Carrying a lower bound's operators from one molecule to another: 9 electrons in 6 orbitals of the radical [O]OS

The radical HO₂S (SMILES [O]OS, with its heavy atoms numbered from the left). It lies in the xy plane. Bond lengths in Å: O1–O2 1.29. We keep 9 electrons in 6 atom-centred combinations of ROHF/6-31G orbitals of the doublet, and freeze the other 24. They are 1 = sp(O1→O2), 2 = sp(O2→O1), 3 = s(O1), 4 = pz(O1), 5 = pz(O2), 6 = p(O1).

Let a_p and b_p remove an up and a down electron from orbital p, and E_pq = a_p†a_q + b_p†b_q. Then H = Σ h_pq E_pq + ½ Σ (pq|rs) (E_pq E_rs − δ_qr E_ps) is defined by these rounded integrals, with h_pq = h_qp and (pq|rs) = (qp|rs) = (rs|pq). Any others are set to zero. That can drop small repulsion integrals, apart from their mean field, which we add to h. With that and the rounding, this H is only a model of the active space. Energies are in millihartree.
h11 = −5886, h22 = −4943, h33 = −5791, h44 = −5436, h55 = −4287, h66 = −5375, h12 = −493, h13 = −444, h16 = −48, h23 = −177, h26 = −34, h36 = −2, h45 = −78
(11|11) = 981, (11|22) = 540, (11|33) = 761, (11|44) = 791, (11|55) = 423, (11|66) = 779, (22|22) = 998, (22|33) = 391, (22|44) = 428, (22|55) = 783, (22|66) = 427, (33|33) = 845, (33|44) = 775, (33|55) = 330, (33|66) = 762, (44|44) = 827, (44|55) = 361, (44|66) = 732, (55|55) = 807, (55|66) = 356, (66|66) = 801
(12|12) = 13, (13|13) = 101, (14|14) = 62, (15|15) = 2, (16|16) = 61, (23|23) = 9, (24|24) = 2, (25|25) = 65, (26|26) = 3, (34|34) = 148, (36|36) = 144, (45|45) = 2, (46|46) = 41
(11|12) = 10, (11|13) = 89, (11|16) = 11, (11|23) = 13, (11|26) = 4, (11|45) = −4, (22|12) = 12, (22|13) = 76, (22|16) = 5, (22|23) = −56, (22|26) = 5, (22|36) = 2, (33|12) = −17, (33|13) = −49, (33|16) = 6, (33|23) = 33, (33|26) = 3, (33|36) = −5, (33|45) = −13, (44|12) = −5, (44|13) = 33, (44|16) = 8, (44|23) = 20, (44|26) = 3, (44|45) = −9, (55|13) = 54, (55|16) = 2, (55|23) = −44, (55|26) = 3, (55|36) = 2, (55|45) = −4, (66|12) = −4, (66|13) = 33, (66|16) = 10, (66|23) = 20, (66|26) = 4, (66|36) = 2, (66|45) = −8
(12|13) = 16, (12|45) = 4, (13|23) = −15, (13|45) = 5, (14|15) = 4, (14|24) = 2, (14|25) = 13, (14|34) = 44, (15|24) = 2, (15|25) = 2, (15|34) = 6, (16|26) = 3, (16|36) = 44, (24|25) = 5, (24|34) = 8, (25|34) = 12, (25|35) = −6, (26|36) = 9, (34|35) = −6

E₀ is the lowest energy of this finite-basis H for 9 electrons with total spin 1/2. ⟨H⟩ is linear in the moments γ_pq = ⟨E_pq⟩ and Γ(pq|rs) = ⟨E_pq E_rs⟩ − δ_qr γ_ps, the spin-free one- and two-electron reduced density matrices (RDMs). As H is real, we can take the state to be real, with γ_pq = γ_qp and Γ(pq|rs) = Γ(rs|pq) = Γ(qp|sr). Minimizing ⟨H⟩ over all values of the moments that meet a chosen set of necessary conditions is a semidefinite program, and gives a lower bound (the variational 2-RDM method, or bootstrap).

Our operators are the excitations E_pq, the triplet excitations M_pq = √6 b_p†a_q, the singlet pairs S_pq = b_q a_p + b_p a_q, the triplet pairs T_pq = √6 a_q a_p, the hole pairs S† and T†, and c_p = √2 a_p and c†. The square roots only clear fractions. Averaging a state over all directions of its spin leaves γ and Γ unchanged, so we always do so, for trial states too. Then γ and Γ determine the averages of our operators' products. Normal ordering gives
⟨E_pq†E_rs⟩ = δ_pr γ_qs + Γ(qp|rs)
⟨M_pq†M_rs⟩ = 3δ_pr γ_qs − Γ(qp|rs) − 2Γ(qs|rp)
⟨S_pq†S_rs⟩ = Γ(pr|qs) + Γ(ps|qr)
⟨T_pq†T_rs⟩ = Γ(pr|qs) − Γ(ps|qr)
For holes, add 2δ_pq w_rs + 2δ_rs w_pq − δ_ps w_rq − δ_rq w_ps to each Γ(pq|rs), where w = δ − γ.

The N-representability conditions that we impose are:
- Sum rules, two for the number of electrons and one for the total spin: Σ γ_pp = 9, Σ_r Γ(pq|rr) = 8γ_pq and Σ Γ(pq|qp) = −24.
- Box bounds: 0 ≤ γ_pp ≤ 2, 0 ≤ Γ(pp|qq) ≤ 4, and any other γ is within ±1 and Γ within ±2.
- ⟨A†A⟩ ≥ 0 for each single operator A above.
- The square O†O has ⟨O†O⟩ ≥ 0 for every real combination O of the operators in a chosen basis, so that their moment matrix ⟨A†B⟩ is positive semidefinite. It has a block for each type of operator, and the constant 1 counts as type E. Complete blocks give the P (S, T), Q (S†, T†) and G (E, M) conditions.

This H is small enough to diagonalize, so we do that first. To make a trial state, we take the main kets of the exact lowest state, and optimize and round their amplitudes. This trial state, which we don't normalize, gives an upper bound. In its kets, pq creates the singlet pair a_p†b_q† + a_q†b_p†, pp creates a_p†b_p†, and a lone p creates a_p†.
ψ = 100|12 33 55 66 4⟩ + 81|22 33 55 66 4⟩ + 76|11 33 55 66 4⟩ − 62|22 33 44 66 5⟩ − 47|12 33 44 66 5⟩ − 24|11 33 44 66 5⟩ + 6|11 23 44 66 5⟩ − 5|11 22 55 66 4⟩ − 5|13 22 44 66 5⟩ − 5|13 22 55 66 4⟩ + 5|14 33 55 66 2⟩ + 4|11 22 44 66 5⟩ + 3|11 22 33 44 5⟩ − 3|11 22 33 55 4⟩ − 3|11 22 33 66 4⟩ − 2|11 23 55 66 4⟩ + 2|11 34 55 66 2⟩ − 2|22 34 55 66 1⟩ − |15 22 44 66 3⟩
Its energy is U ≈ −27957.385, and its correlation energy, counted from the determinant of its most occupied natural orbitals, is 52. The orbitals hold 0.90, 1.10, 1.99, 1.22, 1.78 and 2.00 electrons, each rounded separately. By the gap we mean U minus the lower bound, and by a gain or loss a rise or fall of the lower bound. We also solve with complete blocks beforehand, and use that bound and E₀ to judge our progress and decide when to stop.

We start from 61 operators, and add 17 by a quick search that, after each solve, takes the candidate with the highest estimated gain per operator. That gives this basis:
Complete blocks: c, c†
Block E: all but E13, E15, E16, E23, E24, E25, E26, E35, E36, E41, E42, E46, E51 and E64
Block M: M11, M12, M13, M21, M22, M31, M32, M33, M34, M43, M44, M54, M55, M56, M65, M66
Block S: S11, S12, S22, S33, S34, S44, S55, S56, S66
Block S†: all but S14†, S15†, S16†, S24†, S25†, S26†, S35†, S36† and S46†
Block T: T12, T34, T56
Block T†: T12†, T34†, T56†
The bound is then −27997.5.

At each step we look for single operators or small groups that would rule out the current minimizer, and shortlist them, mainly by cheap estimates that use ψ. We try each candidate by solving again, and keep the one that raises the bound most per operator. Those that we show or work through are picked afterwards: the winner, and a sample that favours large gains and violations. Choices are made before rounding, and ties or very near ties are broken arbitrarily. Gains, losses and computed bounds follow from the rounded gaps, so a very small gain or loss shows as zero. Moments, matrix entries, weights and other diagnostics are each rounded from unrounded values, so they can disagree in the last digits, or show as zero when small. Numbers are computed in floating point unless they are called proved. Proved bounds are rounded outwards, and the windows between them come from the printed numbers, as do percentages. By the minimizer we mean the optimal moments, taken near their analytic centre if they aren't unique.

The dual solution is a certificate: it writes ⟨H⟩ as the bound plus nonnegative terms, such as weighted squares. A term's slack is its value in ψ, so the slacks add up to the gap and show where the bound, or ψ, falls short. In a tight certificate, an operator's square can therefore have a large weight only if the operator nearly annihilates ψ. A certificate's split into squares isn't unique, so squares that we quote in different places can come from different splits. If a square averages to −v at the minimizer, forcing it up to zero should raise the bound by about kv²/2, where k is its stiffness. A new operator often gains more than that, since it allows other squares too. One extra solve gives the stiffness of every square: 1/k = gᵀ(∇²Φ)⁻¹g, where g is the gradient of that average with respect to the independent moments, and Φ = −μ Σ log det is the interior-point solver's barrier, summed over the blocks and scalar inequalities, at the central path's point with μ = gap/200. These estimates can be a poor guide, so we leave them out at steps where box bounds account for much of the gap, and out of a step's table, or its set of worked examples, if that has an estimate far above the gap.

Step 1. The gap is 40.1. We try 29 candidates, and show 10.
(a) The minimizer has Γ(14|52) = −0.47 (−0.23 in ψ; coefficient 26 in ⟨H⟩, counting every term with this moment) and Γ(24|52) = −0.45 (−0.25 in ψ; coefficient 10 in ⟨H⟩). For A = M22, B = M55, C = M12 and D = M45,
⟨A†A⟩ = 3γ22 − 3Γ(22|22) = 1.73
⟨A†B⟩ = −Γ(22|55) − 2Γ(25|52) = 0.11, ⟨B†B⟩ = 3γ55 − 3Γ(55|55) = 0.83
⟨A†C⟩ = −3Γ(12|22) = −1.59, ⟨B†C⟩ = −Γ(12|55) − 2Γ(15|52) = 0.01, ⟨C†C⟩ = 3γ22 − 2Γ(11|22) − Γ(12|21) = 1.64
⟨A†D⟩ = −Γ(22|45) − 2Γ(24|52) = 0.40, ⟨B†D⟩ = −3Γ(45|55) = −1.23, ⟨C†D⟩ = −Γ(12|54) − 2Γ(14|52) = 0.39, ⟨D†D⟩ = 3γ55 − 2Γ(44|55) − Γ(45|54) = 2.08
So O = A − B + 0.9C − 0.8D has ⟨O†O⟩ = −1.1, against 0.38 in ψ.
Adding M45 would give the enlarged matrix the lowest eigenvalue −0.50, whose eigenvector's square has stiffness 52, which suggests a gain of 6.5. It gains 8.7.
(b) The minimizer has Γ(14|52) = −0.47 (−0.23 in ψ; coefficient 26 in ⟨H⟩), γ11 = 0.88, γ22 = 1.14, Γ(14|41) = −0.64 and Γ(25|52) = −0.99. For O = E52 + 0.9 E41,
⟨O†O⟩ = [γ22 + Γ(25|52)] + 0.81[γ11 + Γ(14|41)] + 1.8Γ(14|52) = 0.15 + 0.19 − 0.85 = −0.51, against 0.024 in ψ.
Adding E41 would give eigenvalue −0.35 and stiffness 240, so we expect 15. It gains 12.4.
Gains from other candidates: E15 → 0.4; E24 → 5.7; E25 → 6.6; M23 → 7.9; M62 → 0.4; S25† → 4.6; S26† → 0.8; T45† → 2.7.
We keep E41, which moves an electron from sp(O1→O2) to pz(O1). To see why E52 and E41 go together, note that E52|22 33 44 66 5⟩ = E41|12 33 55 66 4⟩. These kets have amplitudes −62 and 100 in ψ, so they cancel in E52 + 0.62 E41. Its square averages to 0.0041 in ψ, against 0.15 for E52 alone. The new certificate has E41 in the square of E52 + 0.64 E41 + 0.34 E34 + 0.27 E43 + …, with weight 42, and its cross terms with E41 supply 15 of the coefficient 88 of Γ(14|43) in ⟨H⟩.

Step 2. The gap is 27.73. We try 29 candidates.
Slack in each block or other part of the certificate, leaving out any that rounds to zero: single operators 0.6, E 13.9, M 9.8, S 0.3, S† 2.8, T† 0.2, c† 0.1.
Terms with most slack, taking at most one from each block: the square of M54 + 0.67 M44 − 0.64 M32 − 0.58 M11 + … with weight 24 has 6; the square of E22 + 0.69 E55 + 0.44 E12 − 2.25 + … with weight 418 has 5.
The off-diagonal moments that lower the minimizer's energy most, relative to ψ, are γ13 = 0.035 (0.026 in ψ; coefficient −888 in ⟨H⟩), γ23 = 0.009 (−0.008 in ψ; coefficient −354 in ⟨H⟩), Γ(14|43) = −0.11 (−0.04 in ψ; coefficient 88 in ⟨H⟩) and Γ(23|55) = 0.06 (0.00 in ψ; coefficient −88 in ⟨H⟩).
As a check, we then solve for each operator not yet in block E, with these gains: E13 → 3.66; E15 → 0.71; E16 → 0.97; E23 → 4.54; E24 → 4.36; E25 → 2.60; E26 → 0.67; E35 → 1.39; E36 → 0.22; E42 → 0.58; E46 → 0.00; E51 → 6.11; E64 → 0.00.
And for each not yet in block S†: S14† → 0.59; S15† → 0.45; S16† → 0.32; S24† → 1.00; S25† → 2.12; S26† → 0.64; S35† → 0.20; S36† → 0.08; S46† → 0.00.
And for each not yet in block T†: T13† → 0.14; T14† → 0.23; T15† → 0.13; T16† → 0.33; T23† → 0.01; T24† → 0.00; T25† → 0.07; T26† → 0.31; T35† → 0.12; T36† → 0.00; T45† → 1.05; T46† → 0.00.
The best of these is also the best of our candidates. We keep E51, which moves an electron from sp(O1→O2) to pz(O2). The operator E51 + 0.5 E41 puts an electron into the combination of orbitals φ5 + 0.5φ4 (where φ_p is orbital p), which already holds 1.98 electrons. So its square averages to only 0.0076 in ψ, against 0.072 for E51 alone. The new certificate has E51 in the square of E51 + 0.87 E41 + 0.43 E52 + 0.17 E14 + …, with weight 23, and its cross terms with E51 supply 7.7 of the coefficient 8 of Γ(14|15) in ⟨H⟩.

In tables, O combines the new operators, and perhaps some already in the basis, so that its square has a negative average at the minimizer.

Steps 3 to 18, showing only what we keep:
step | gap | add | O | ⟨O†O⟩ | in ψ | gain
3 | 21.62 | E23 | E31 − E54 + 0.6 E55 − 0.3 E11 − 0.3 E44 − 0.2 E23 | −0.026 | 0.031 | 3.93
4 | 17.69 | E24 | E34 + 0.6 E14 + 0.6 E24 | −0.13 | 0.009 | 2.84
5 | 14.85 | E42 | E41 − 0.6 E42 + 0.4 E51 | −0.048 | 0.017 | 1.31
6 | 13.54 | E16 | E11 − E22 + 0.9 E21 − 0.8 E12 + 0.4 E45 + 0.3 E16 | −0.086 | 0.12 | 1.06
7 | 12.48 | M23 | M54 − 0.6 M13 − 0.6 M23 + 0.5 M44 | −0.092 | 0.14 | 0.74
8 | 11.74 | S45 | S11 − 0.8 S45 − 0.7 S12 + 0.7 S44 + 0.2 S55 | −0.11 | 0.093 | 0.49
9 | 11.25 | M25, M51, M52 | M51 − 0.6 M52 + 0.1 M25 | −0.068 | 0.032 | 1.07
10 | 10.18 | E25 | E34 + 0.7 E65 + 0.6 E14 + 0.5 E24 + 0.13 E25 | −0.0083 | 0.016 | 0.34
11 | 9.84 | T25† | T34† − 0.2 T25† | −0.0063 | 0.0059 | 0.24
12 | 9.60 | T15† | T56† + 0.8 T25† + 0.6 T15† | −0.056 | 0.0069 | 0.38
13 | 9.22 | M45 | M33 − 0.9 M32 + 0.7 M55 − 0.4 M31 + 0.4 M45 | −0.019 | 0.046 | 0.29
14 | 8.93 | S35† | S35† − S56† | −0.063 | 0.0024 | 0.33
15 | 8.60 | T23† | T12† − 0.8 T23† | −0.012 | 0.0032 | 0.31
16 | 8.29 | T45† | T12† + T45† | −0.040 | 0.0025 | 0.28
17 | 8.01 | T14† | T15† + 0.6 T25† + 0.4 T14† | −0.014 | 0.0047 | 0.30
18 | 7.71 | T13† | T12† + 0.9 T13† | −0.0093 | 0.0035 | 0.30

With 20 operators added, the gap is 7.41. We stop here, and accept this gap against the 3.22 that complete blocks would leave. We try removing each operator in turn, and drop 28 that add little. We keep these, with a gap of 7.96:
Block E: all but E13, E15, E25, E26, E35, E36, E43, E46, E53, E56, E64, E65 and E66
Block M: M11, M12, M13, M21, M22, M23, M25, M31, M32, M33, M43, M44, M45, M51, M52, M54, M55, M66
Block S: S11, S12, S22, S44, S45, S55
Block S†: all but S14†, S15†, S16†, S24†, S25†, S26†, S36†, S46† and S56†
Block T†: T12†, T13†, T14†, T15†, T23†, T25†, T34†, T45†
Block c†: c3†, c6†

The sum-of-squares certificate for the conditions that we chose, rounded to rational numbers and verified in exact arithmetic, proves E₀ ≥ −27965.35. These are some of its main squares:
weight | operator | slack
437 | E22 + 0.61 E55 − 0.52 E21 − 2.05 + … | 1.1
136 | S13† − 0.69 S23† + 0.41 S11† + 0.31 S12† + … | 0.01
64 | M21 − 0.72 M22 + 0.59 M31 − 0.49 M12 + … | 0.9
19 | M11 + 0.88 M22 − 0.68 M33 − 0.5 M31 + … | 0.4
The operator E22 − 1.1 E21 takes an electron from the antibonding combination of sp(O2→O1) and sp(O1→O2), φ2 − 1.1φ1, which holds only 0.04 electrons. So its square averages to only 0.13 in ψ, against 1.6 for E22 alone.
The operator S11† + 1.1 S12† puts an electron into the bonding combination of sp(O1→O2) and sp(O2→O1), φ1 + 1.1φ2, which already holds 1.97 electrons. So its square averages to only 0.079 in ψ, against 1.0 for S11† alone.
The operator M21 − 0.9 M22 takes an electron from the antibonding combination of sp(O1→O2) and sp(O2→O1), φ1 − 0.9φ2, which holds only 0.04 electrons. So its square averages to only 0.087 in ψ, against 1.0 for M21 alone.

With the trial state, we have proved −27965.35 ≤ E₀ ≤ −27957.38, a window of 7.97, or 15% of ψ's correlation energy. Our earlier diagonalization gave E₀ ≈ −27957.81, so the lower bound is off by 7.54 and the upper by 0.43.

The next molecule: The radical H₂NS (SMILES N[S]). Its heavy atoms lie in the xy plane. Bond lengths in Å: N–S 1.64. We keep 9 electrons in 6 atom-centred combinations of ROHF/cc-pVDZ orbitals of the doublet, and freeze the other 16. They are 1 = sp(S→N), 2 = sp(N→S), 3 = s(S), 4 = p(S), 5 = p(N), 6 = pz(S). We choose molecules whose active orbitals, when localized, have the same pattern of σ and π bonds, if any. We number each one's orbitals to match the last as well as we can, by their integrals and mean-field density, and carry each operator over by those numbers. H now has these integrals:
h11 = −3774, h22 = −4127, h33 = −3826, h44 = −3424, h55 = −3424, h66 = −3420, h12 = −479, h13 = −342, h14 = 40, h15 = 51, h23 = −59, h24 = 22, h25 = −7, h34 = 41, h35 = 21, h45 = −123
(11|11) = 568, (11|22) = 453, (11|33) = 470, (11|44) = 453, (11|55) = 348, (11|66) = 452, (22|22) = 911, (22|33) = 305, (22|44) = 328, (22|55) = 652, (22|66) = 332, (33|33) = 552, (33|44) = 476, (33|55) = 253, (33|66) = 470, (44|44) = 481, (44|55) = 277, (44|66) = 422, (55|55) = 653, (55|66) = 275, (66|66) = 472
(12|12) = 19, (13|13) = 68, (14|14) = 37, (15|15) = 7, (16|16) = 39, (23|23) = 5, (24|24) = 2, (25|25) = 68, (26|26) = 3, (34|34) = 100, (35|35) = 2, (36|36) = 98, (45|45) = 4, (46|46) = 27
(11|12) = 33, (11|13) = 57, (11|14) = −7, (11|15) = −8, (11|23) = 2, (11|25) = −5, (11|34) = −2, (11|35) = −2, (11|45) = 11, (22|12) = 26, (22|13) = 70, (22|14) = −13, (22|23) = −37, (22|24) = 4, (22|25) = −5, (22|34) = −6, (22|35) = 2, (22|45) = 17, (33|12) = −6, (33|13) = −28, (33|15) = −7, (33|23) = 14, (33|25) = −2, (33|34) = 5, (33|35) = −3, (33|45) = −9, (44|12) = 7, (44|13) = 19, (44|14) = −7, (44|15) = −10, (44|23) = 2, (44|25) = −6, (44|34) = −11, (44|35) = −2, (55|12) = 8, (55|13) = 49, (55|14) = −8, (55|15) = 8, (55|23) = −27, (55|24) = 2, (55|25) = 7, (55|34) = −5, (55|35) = 2, (55|45) = 8, (66|12) = 9, (66|13) = 22, (66|14) = −4, (66|15) = −7, (66|23) = 2, (66|25) = −3, (66|34) = −3, (66|35) = −2
(12|13) = 20, (12|14) = −3, (12|15) = −2, (12|45) = 6, (13|14) = −2, (13|23) = −13, (13|34) = 5, (13|45) = 11, (14|15) = 10, (14|25) = 14, (14|34) = 24, (14|35) = 3, (14|45) = −3, (15|24) = 2, (15|25) = 8, (15|34) = 14, (15|45) = −2, (16|26) = 2, (16|36) = 27, (16|46) = −2, (24|25) = 5, (25|34) = 11, (25|35) = −4, (34|35) = −8, (34|45) = −3, (36|46) = −4

As before, we first diagonalize H, solve with complete blocks, and make a trial state:
ψ = 100|22 33 55 66 4⟩ + 95|12 33 55 66 4⟩ − 72|22 33 44 66 5⟩ + 62|11 33 55 66 4⟩ − 48|12 33 44 66 5⟩ − 23|11 33 44 66 5⟩ + 14|22 33 45 66 1⟩ + 12|22 33 55 66 1⟩ − 11|11 33 55 66 2⟩ + 7|33 44 55 66 2⟩ − 6|11 33 45 66 2⟩ − 5|11 22 55 66 4⟩ − 5|13 22 55 66 4⟩ + 5|22 33 44 66 1⟩ + 5|33 44 55 66 1⟩ + 4|11 22 44 66 5⟩ + 4|11 23 44 66 5⟩ − 4|13 22 44 66 5⟩ + 4|14 22 33 66 5⟩ + 3|11 22 33 44 5⟩ − 3|11 22 33 55 4⟩ − 3|11 22 33 66 4⟩ + 3|14 33 55 66 2⟩ + 2|11 25 33 66 4⟩ − 2|11 33 44 66 2⟩ + 2|11 34 55 66 2⟩ − 2|22 34 55 66 1⟩
Its energy is U ≈ −19606.870, and its correlation energy, counted from the determinant of its most occupied natural orbitals, is 25. The orbitals hold 0.75, 1.27, 2.00, 1.24, 1.74 and 2.00 electrons.

With the same 70 operators, the bound is −19638.0 and the gap is 31.1. This is what removing some of them would lose, for the last H and for this one:
operator | loss before | loss now
E11 | 13.42 | 13.9
E63 | 43.6 | 0.0
M55 | 24.2 | 17.3
S22 | 0.21 | 0.0
S45 | 0.70 | 0.3
S22† | 20.99 | 20.6
S44† | 380 | 255.5
S45† | 24.7 | 32.8
T25† | 0.88 | 0.7

Step 1. The gap is 31.1. We try 30 candidates, and show 6.
Off the diagonal, the energy is lowered most by γ13 = 0.022 (0.008 in ψ; coefficient −684 in ⟨H⟩), Γ(16|64) = 2 (−0.04 in ψ; coefficient −4 in ⟨H⟩), Γ(16|46) = 2 (0.00 in ψ; coefficient −4 in ⟨H⟩) and γ15 = −0.12 (−0.06 in ψ; coefficient 102 in ⟨H⟩).
add | O | ⟨O†O⟩ | in ψ | gain
E46 | E61 − 0.8 E46 | −2.7 | 0.48 | 12.4
E64 | E61 − E64 | −4.3 | <0.01 | 16.6
M15 | M54 + 0.8 M25 + 0.7 M15 + 0.6 M44 | −0.56 | 0.12 | 3.3
M41 | M66 + 0.9 M41 | −6.9 | 0.78 | 10.6
M61, M64 | M61 + M64 | −4.2 | <0.01 | 8.4
S14† | S14† − S66† | −7.6 | 0.42 | 12.5
We keep E64, which moves an electron from p(S) to pz(S). Since E64 puts an electron into the nearly full pz(S), it nearly annihilates ψ, and its square averages to only 0.0006 there. The new certificate has E64 in the square of E64 − 0.17 E63 − 0.11 E16 − 0.11 E61, with weight 18, and its cross terms with E64 supply all of the coefficient −4 of Γ(16|64) in ⟨H⟩.

Step 2. The gap is 14.48. We try 31 candidates, and show 7.
Slack by part: single operators 0.1, E 7.2, M 5.1, S 0.1, S† 1.6, T† 0.4.
(a) The minimizer has Γ(16|46) = 0.13 (0.00 in ψ; coefficient −4 in ⟨H⟩) and γ14 = 0.15 (0.04 in ψ; coefficient 80 in ⟨H⟩). For A = S66†, B = S14† and C = S44†,
⟨A†A⟩ = 4 − 4γ66 + 2Γ(66|66) = 0.01
⟨A†B⟩ = 2Γ(16|46) = 0.26, ⟨B†B⟩ = 2 − γ11 − γ44 + Γ(11|44) + Γ(14|41) = 0.38
⟨A†C⟩ = 2Γ(46|46) = 0.01, ⟨B†C⟩ = −2γ14 + 2Γ(14|44) = −0.22, ⟨C†C⟩ = 4 − 4γ44 + 2Γ(44|44) = 0.02
So O = A − 0.8B − 0.8C has ⟨O†O⟩ = −0.45, against 0.16 in ψ.
Adding S14† would give eigenvalue −0.24 and stiffness 45, so we expect 1.3. It gains 5.03.
(b) The minimizer has γ14 = 0.15 (0.04 in ψ; coefficient 80 in ⟨H⟩) and Γ(12|24) = −0.26 (−0.11 in ψ; coefficient 0 in ⟨H⟩). For A = M11, B = M22, C = M14 and D = M25,
⟨A†A⟩ = 3γ11 − 3Γ(11|11) = 1.59
⟨A†B⟩ = −Γ(11|22) − 2Γ(12|21) = −1.551, ⟨B†B⟩ = 3γ22 − 3Γ(22|22) = 1.59
⟨A†C⟩ = 3γ14 − 3Γ(11|14) = 0.25, ⟨B†C⟩ = −2Γ(12|24) − Γ(14|22) = 0.28, ⟨C†C⟩ = 3γ44 − 2Γ(11|44) − Γ(14|41) = 2.52
⟨A†D⟩ = −Γ(11|25) − 2Γ(12|51) = 0.25, ⟨B†D⟩ = 3γ25 − 3Γ(22|25) = 0.05, ⟨C†D⟩ = −2Γ(12|54) − Γ(14|52) = −0.72, ⟨D†D⟩ = 3γ55 − 2Γ(22|55) − Γ(25|52) = 2.00
So O = A + B − 0.3C − 0.2D has ⟨O†O⟩ = −0.14, against 0.083 in ψ.
Adding M14 would give eigenvalue −0.16 and stiffness 220, so we expect 2.8. It gains 3.85.
Gains from other candidates: E15 → 3.42; E25 → 2.62; M24 → 4.59; M34 → 0.20; M41 → 2.12.
We keep S14†, which puts a singlet pair into sp(S→N) and p(S). Note that S44†|22 33 55 66 1⟩ = −2 S14†|22 33 55 66 4⟩. These kets have amplitudes 12 and 100 in ψ, so they cancel in S44† + 0.24 S14†. Its square averages to 0.00032 in ψ, against 0.025 for S44† alone. The new certificate has S14† in the square of S44† + 0.36 S14† + 0.29 S34† − 0.26 S55† + …, with weight 51.

Step 3. The gap is 9.45. We try 29 candidates, and show 11.
(a) The minimizer has γ25 = 0.108 (0.079 in ψ; coefficient −14 in ⟨H⟩), Γ(55|55) = 1.438 (1.49 in ψ), γ22 = 1.28, γ55 = 1.717, Γ(22|55) = 2.13, Γ(25|52) = −1.11 and Γ(25|55) = 0.066. For O = S55† + 0.9 S25†,
⟨O†O⟩ = [4 − 4γ55 + 2Γ(55|55)] + 0.81[2 − γ22 − γ55 + Γ(22|55) + Γ(25|52)] + 1.8[2Γ(25|55) − 2γ25] = 0.008 + 0.019 − 0.151 = −0.124, against 0.038 in ψ.
Adding S25† would give eigenvalue −0.10 and stiffness 0.43, so we expect less than 0.01. It gains 2.50.
(b) The minimizer has γ44 = 1.28 (1.24 in ψ) and γ22 = 1.277 (1.268 in ψ). For A = T24†, B = T23†, C = T25† and D = T14†,
⟨A†A⟩ = 6 − 3γ22 − 3γ44 + Γ(22|44) − Γ(24|42) = 0.812
⟨A†B⟩ = −3γ34 + Γ(22|34) − Γ(23|42) = 0.051, ⟨B†B⟩ = 6 − 3γ22 − 3γ33 + Γ(22|33) − Γ(23|32) = 0.005
⟨A†C⟩ = −3γ45 + Γ(22|45) − Γ(24|52) = −0.448, ⟨B†C⟩ = −3γ35 + Γ(22|35) − Γ(23|52) = −0.019, ⟨C†C⟩ = 6 − 3γ22 − 3γ55 + Γ(22|55) − Γ(25|52) = 0.255
⟨A†D⟩ = −3γ12 + Γ(12|44) − Γ(14|42) = −0.993, ⟨B†D⟩ = Γ(12|43) − Γ(13|42) = −0.024, ⟨C†D⟩ = Γ(12|45) − Γ(15|42) = 0.483, ⟨D†D⟩ = 6 − 3γ11 − 3γ44 + Γ(11|44) − Γ(14|41) = 1.28
So O = A − 0.8B + 0.7C + 0.5D has ⟨O†O⟩ = −0.063, against 0.0052 in ψ.
Adding T24† would give eigenvalue −0.031 and stiffness 810, so we expect 0.39. It gains 0.58.
(c) The minimizer has Γ(25|45) = 0.079 (0.01 in ψ; coefficient 0 in ⟨H⟩), γ44 = 1.28, Γ(22|44) = 1.68 and Γ(24|42) = −0.80. For O = S55† − 0.4 S24†,
⟨O†O⟩ = [4 − 4γ55 + 2Γ(55|55)] + 0.16[2 − γ22 − γ44 + Γ(22|44) + Γ(24|42)] − 1.6Γ(25|45) = 0.008 + 0.051 − 0.126 = −0.067, against 0.033 in ψ.
Adding S24† would give eigenvalue −0.16 and stiffness 1.3, so we expect 0.02. It gains 2.28.
Gains from other candidates: E13 → 0.52; E15 and E25 → 3.14; M14 → 1.53; M15 → 1.62; M24 → 1.78; M34 → 0.59; M42 → 0.99; S25 → 0.02.
We keep S25†, which puts a singlet pair into sp(N→S) and p(N). Note that S25†|12 33 44 66 5⟩ = −S14†|22 33 55 66 4⟩. These kets have amplitudes −48 and 100 in ψ, so they cancel in S25† − 0.48 S14†. Its square averages to 0.011 in ψ, against 0.069 for S25† alone. The new certificate has S25† in the square of S25† − 0.78 S35† + 0.75 S55† − 0.27 S14† + …, with weight 25, and its cross terms with S25† supply −38 of the coefficient −54 of Γ(23|55) in ⟨H⟩.

Step 4. The gap is 6.95. We try 29 candidates, and show 7.
Slack by part: single operators 0.1, E 2.9, M 2.4, S 0.1, S† 1.2, T† 0.3.
Terms with most slack: the square of M11 + 0.86 M21 + 0.69 M31 − 0.33 M55 + … with weight 45 has 1.2; the square of E24 − 0.98 E44 − 0.92 E54 + 1.93 + … with weight 19 has 1.0; the square of S33† + 0.76 S66† + 0.62 S44† + 0.36 S11† + … with weight 55 has 0.7.
Off the diagonal, the energy is lowered most by γ13 = 0.018 (0.008 in ψ; coefficient −684 in ⟨H⟩), Γ(34|43) = −1.253 (−1.237 in ψ; coefficient 100 in ⟨H⟩) and Γ(13|13) = −0.059 (−0.037 in ψ; coefficient 68 in ⟨H⟩).
add | lowest eigenvector of the enlarged matrix | eigenvalue −v | eigenvector's square in ψ | k | kv²/2 | gain
E15, E25, E66 | 0.6 E34 + 0.5 E25 + 0.4 E15 − 0.3 E66 + … | −0.024 | 0.0094 | 1400 | 0.40 | 0.85
M14 | 0.6 M11 + 0.5 M22 − 0.3 M21 − 0.1 M14 + … | −0.043 | 0.014 | 860 | 0.80 | 1.06
M24 | 0.6 M11 + 0.6 M22 − 0.3 M21 + 0.2 M24 + … | −0.042 | 0.012 | 920 | 0.81 | 1.09
M34 | 0.6 M34 − 0.4 M22 + 0.4 M66 + 0.3 M23 + … | −0.033 | 0.014 | 160 | 0.09 | 0.18
S15† | 0.6 S15† + 0.4 S25† − 0.4 S44† − 0.3 S33† + … | −0.039 | 0.0038 | 0.018 | <0.01 | 1.26
S24† | 0.6 S24† − 0.4 S44† − 0.3 S33† + 0.3 S25† + … | −0.061 | 0.0027 | 0.18 | <0.01 | 1.67
T24† | 0.6 T25† + 0.5 T24† + 0.3 T12† + 0.3 T14† + … | −0.018 | 0.0013 | 2200 | 0.36 | 0.39
We keep S24†, which puts a singlet pair into sp(N→S) and p(S). The operator S24† + 1.8 S25† puts an electron into the bonding combination of p(S) and p(N), φ4 + 1.8φ5, which already holds 1.99 electrons. So its square averages to only 0.016 in ψ, against 0.32 for S24† alone. The new certificate has S24† in the square of S25† + 0.76 S24† + 0.29 S35† + 0.28 S45† + …, with weight 46, and its cross terms with S24† supply −70 of the coefficient −246 of γ45 in ⟨H⟩.

Step 5. The gap is 5.28. We try 30 candidates, and show 11.
(a) The minimizer has Γ(12|24) = −0.145 (−0.112 in ψ; coefficient 0 in ⟨H⟩) and Γ(11|22) = 0.575 (0.563 in ψ). For A = M11, B = M22, C = M14 and D = M25,
⟨A†A⟩ = 3γ11 − 3Γ(11|11) = 1.588
⟨A†B⟩ = −Γ(11|22) − 2Γ(12|21) = −1.562, ⟨B†B⟩ = 3γ22 − 3Γ(22|22) = 1.584
⟨A†C⟩ = 3γ14 − 3Γ(11|14) = 0.107, ⟨B†C⟩ = −2Γ(12|24) − Γ(14|22) = 0.177, ⟨C†C⟩ = 3γ44 − 2Γ(11|44) − Γ(14|41) = 2.47
⟨A†D⟩ = −Γ(11|25) − 2Γ(12|51) = 0.142, ⟨B†D⟩ = 3γ25 − 3Γ(22|25) = 0.080, ⟨C†D⟩ = −2Γ(12|54) − Γ(14|52) = −0.71, ⟨D†D⟩ = 3γ55 − 2Γ(22|55) − Γ(25|52) = 2.00
So O = A + B − 0.2C − 0.2D has ⟨O†O⟩ = −0.032, against 0.031 in ψ.
Adding M14 would give eigenvalue −0.037 and stiffness 1100, so we expect 0.75. It gains 1.08.
(b) The minimizer has Γ(33|44) = 2.493 (2.474 in ψ) and Γ(36|64) = 0.008 (0.002 in ψ; coefficient −8 in ⟨H⟩). For A = M66 and B = M34,
⟨A†A⟩ = 3γ66 − 3Γ(66|66) = 0.0129
⟨A†B⟩ = −Γ(34|66) − 2Γ(36|64) = −0.0176, ⟨B†B⟩ = 3γ44 − 2Γ(33|44) − Γ(34|43) = 0.0202
So O = A + 0.8B has ⟨O†O⟩ = −0.0023, against 0.0066 in ψ.
Adding M34 would give eigenvalue −0.0070 and stiffness 400, so we expect 0.01. It gains 0.04.
Gains from other candidates: E15 → 0.10; E15 and E25 → 0.36; E15, E25 and E66 → 0.36; M24 → 0.97; M61 and M62 → 0.07; S13 → 0.00; S23 → 0.00; S33 → 0.02; T24† → 0.45.
We keep M14, which moves an electron from p(S) to sp(S→N) and flips its spin.

With 5 operators added, the gap is 4.20. We stop here, and accept this gap against the 1.723 that complete blocks would leave. We try removing each operator in turn, and drop S22, c3† and c6†, which add little. The gap is then 4.27.

The sum-of-squares certificate for the conditions that we chose, rounded to rational numbers and verified in exact arithmetic, proves E₀ ≥ −19611.14. These are some of its main squares:
weight | operator | slack
247 | E22 − 0.67 E21 + 0.49 E55 − 1.81 + … | 0.43
85 | M32 − 0.52 M31 − 0.34 M11 + 0.29 M12 + … | 0.29
42 | M21 + 0.65 M11 + 0.4 M31 − 0.38 M22 + … | 0.26
24 | M31 − 0.68 M11 − 0.42 M22 + 0.4 M23 + … | 0.15

With the trial state, we have proved −19611.14 ≤ E₀ ≤ −19606.86, a window of 4.28, or 17% of ψ's correlation energy. Our earlier diagonalization gave E₀ ≈ −19607.25, so the lower bound is off by 3.89 and the upper by 0.39.

Here is a summary, with the gap that each H has if we give it the final basis, or complete blocks:
molecule | gap at first | added | dropped | kept | gap then | with the final basis | with complete blocks
1 | 40.1 | 20 | 28 | 70 | 7.96 | 6.96 | 3.22
2 | 31.1 | 5 | 3 | 72 | 4.27 | 4.27 | 1.723